Ground state of 3 logarithmic charges on the half-line x > −4 beside 2 fixed charges

3 classical unit charges move on the half-line x > −4, with the pair energy −ln|x − x′|. Each also has the energy U(x) = x − ln|x + 4| − 2 ln|x|, from a uniform field, a charge 1 fixed at −4 and a charge 2 fixed at 0. Find the lowest energy E₀, and how many charges lie on each side of 0.

Bounds, including the cost of any other n, are rounded outwards (lower ones down, upper ones up). Gaps come from the printed bounds.

With the order fixed, and the number n of charges left of 0, every term is convex, so the energy lies above its tangent plane and a stationary point is that sector's minimum. Following Stieltjes, let y = Π(x − x_i). The force on x_i from the other mobile charges is y″/(2y′), and must equal U′ = 1 − 1/(x + 4) − 2/x. So (x² + 4x)y″ + (−2x² − 2x + 16)y′ vanishes at all 3 zeros of y, and is a multiple of y. The leading power fixes the factor as −6x + λ, with λ still free.

Moving −6xy to the left leaves a tridiagonal eigenvalue problem for λ:
1 ↦ 6x
x ↦ 4x² − 2x + 16
x² ↦ 2x³ − 2x² + 40x
x³ ↦ 72x²
The leading minors of λ minus this matrix, by the three-term recursion, are
λ
λ² + 2λ − 96
λ³ + 4λ² − 252λ − 192
λ⁴ + 4λ³ − 396λ² − 480λ + 13824

The last has 4 real roots. Each gives a y with a different n, as isolating its zeros in interval arithmetic shows, so every sector is covered. Σx and E use the unrounded zeros.
λ | Σx | zeros | n | E, at least
−20.544 | 10.272 | 1.266, 3.068, 5.938 | 0 | −5.1026
−6.718 | 3.359 | −3.468, 1.995, 4.832 | 1 | −11.8552
5.705 | −2.852 | −3.642, −2.734, 3.523 | 2 | −14.901227
17.557 | −8.779 | −3.724, −3.064, −1.99 | 3 | −14.5743
Each sector attains its E, so −14.901227 ≤ E₀ ≤ −14.901226, with n = 2. Any other n costs at least 0.32 more. For n = 2, y ≈ x³ + 2.852x² − 12.51x − 35.07.

Cluster bounds, for comparison. Averaging over all subsets of m charges, E is 6/(m(m − 1)) times the mean energy of a subset in the weaker field tU, with t = (m − 1)/2. The same equation gives a subset's minimum. The last column is the gap per pair, relative to the unit coupling.
m | t | best positions | minimum | factor | lower bound | gap
2 | 1/2 | −3.656, −2.188 | −5.14892 | 3 | −15.447 | 18%